Bose–Hubbard model on the diamond lattice at filling 1/3

Each site of the infinite diamond lattice holds any number of bosons, n = b†b. A site has 4 neighbours.
H = −Σ_⟨ij⟩ K_ij + Σ u_i, with K_ij = b_i†b_j + h.c. and u = 8n(n − 1).
Bound e, the lowest energy per site at mean density ⟨n⟩ = 1/3.

Bounds and percentage ranges are rounded outwards (lower ends down, upper ends up). Gaps and other percentages come from the printed numbers.

Anderson's bound writes H as a sum of overlapping cluster Hamiltonians h, each at least its lowest level. A chemical potential handles the density: replacing u by v = u + 4n shifts e by 4/3. Each h conserves N = Σ n, so small N can be diagonalized (levels at or near the minimum are rounded down, to certified floors). For the tail of large N, h is bounded by a sum of one-site floors, since ±K_ij ≤ n_i + n_j.
A bond has h = −K₁₂ + ¼(v₁ + v₂). On |1, 1⟩, |2, 0⟩ (symmetrized) it is [2, −2; −2, 6]. For N = 0…2 the lowest levels are 0, −0.0001, 1.172. For whole n the floor is 2n² − 2n ≥ 0 on each end, so h ≥ 0 for all N. So e ≥ −4/3 + 2 × (−0.0001) ≥ −1.334.

For the star of bonds around a site, let h be 0.52u + 1.37n at the centre, plus the mean of 0.48u + 1.28n − 2K over its 4 neighbours. For N = 0…5 the lowest levels are 0, −0.2845, −0.2846, −0.084, 0.336, 1.258. For whole n the floor is 4.16n² − 4.79n ≥ 1.7n − 2.33 on the centre and 0.96n² − 1.14n ≥ 1.7n − 1.88 on each of 4 tips, so h ≥ 1.7N − 9.85, which is at least 0.35 from N = 6 on. The stars add up to H with u replaced by u + 2.65n, so e ≥ −53/60 − 0.2846 ≥ −1.168.

Trial states bound e from above. The best Gutzwiller product of one-site states that was found has probabilities P(0), P(1), … ≈ 0.673, 0.321, 0.006, <0.001, … with |⟨b⟩| = 0.53. From its unrounded amplitudes, on-site energy 0.103 and hopping −1.119 give e ≤ −1.016. Products of clusters of 2 sites, holding 1/4 of the bonds, give −1.025. Those of 4 sites, holding 3/8 of the bonds, give −1.030.

In the table, a cluster's bonds first have equal weights within a class, each with its share of its ends. Then each u, n and bond gets its own weight. The chemical potential is optimized for every entry. Sectors up to the listed N are certified one by one, on symmetric states, which hold the lowest level by Perron–Frobenius. A double star is a bond and every bond that touches it. Gaps from the reweighted bounds to −1.030 are relative to T = 1.13, the size of the hopping energy in the cluster product.
clusters | sites | N ≤ | states in the largest sector | e ≥ (equal) | e ≥ (reweighted) | gap | seconds
bonds | 2 | 24 | 13 | −1.334 | −1.334 | 27% | 0.09
stars | 5 | 6 | 27 | −1.169 | −1.168 | 12% | 0.1
hexagons | 6 | 7 | 76 | −1.200 | −1.200 | 15% | 0.07
double stars | 8 | 9 | 596 | −1.143 | −1.130 | 8.8% | 0.6

Once averaged over the lattice's symmetries, a state has the same ⟨n⟩, ⟨u⟩ and ⟨K⟩ throughout each class, and reweighting exploits that. The optimum of the equally weighted double stars has these uncertified averages:
part | averages | its best share of the class's u or K
α: 2 sites of degree 4 | ⟨n⟩ = 0.34, ⟨u⟩ = 0.065 | 0.65
β: 6 sites of degree 1 | ⟨n⟩ = 0.33, ⟨u⟩ = 0.053 | 0.35
1 bond α–α | ⟨K⟩ = 0.52 | 0.29
6 bonds α–β | ⟨K⟩ = 0.61 | 0.71
After reweighting, ⟨u⟩ = 0.066 on sites and ⟨K⟩ = 0.60 on bonds. Leaving the weights of n, of u or of the bonds unoptimized gives −1.136, −1.131 or −1.142. With all weights free, also making equivalent sites agree on every P(n) up to n = 4 adds nothing visible. At the reweighted optimum (−1.130) the 8-site cluster has N = 2 and 3 with weights 0.33 and 0.67, and P(n) ≈ 0.671, 0.325, 0.004, <0.001, … on a site of degree 4, against 0.673, 0.321, 0.006, <0.001, … in the cluster product. Thus −1.130 ≤ e ≤ −1.030, and the Gutzwiller bound is too high by 1.2% to 11% of T.

With the hopping scaled by s, using reweighted double stars:
s | e ≥ | Gutzwiller e ≤ | its largest |⟨b⟩|
1/4 | −0.267 | −0.231 | 0.49
1/2 | −0.546 | −0.479 | 0.51
3/4 | −0.835 | −0.741 | 0.52
5/4 | −1.432 | −1.300 | 0.54
3/2 | −1.738 | −1.592 | 0.54
2 | −2.361 | −2.194 | 0.55
As e is concave in s, the true hopping energy at s = 1 is at least (−2.361 + 1.03)/1 = −1.331 and at most (−1.03 + 0.267)/0.75 < −1.017.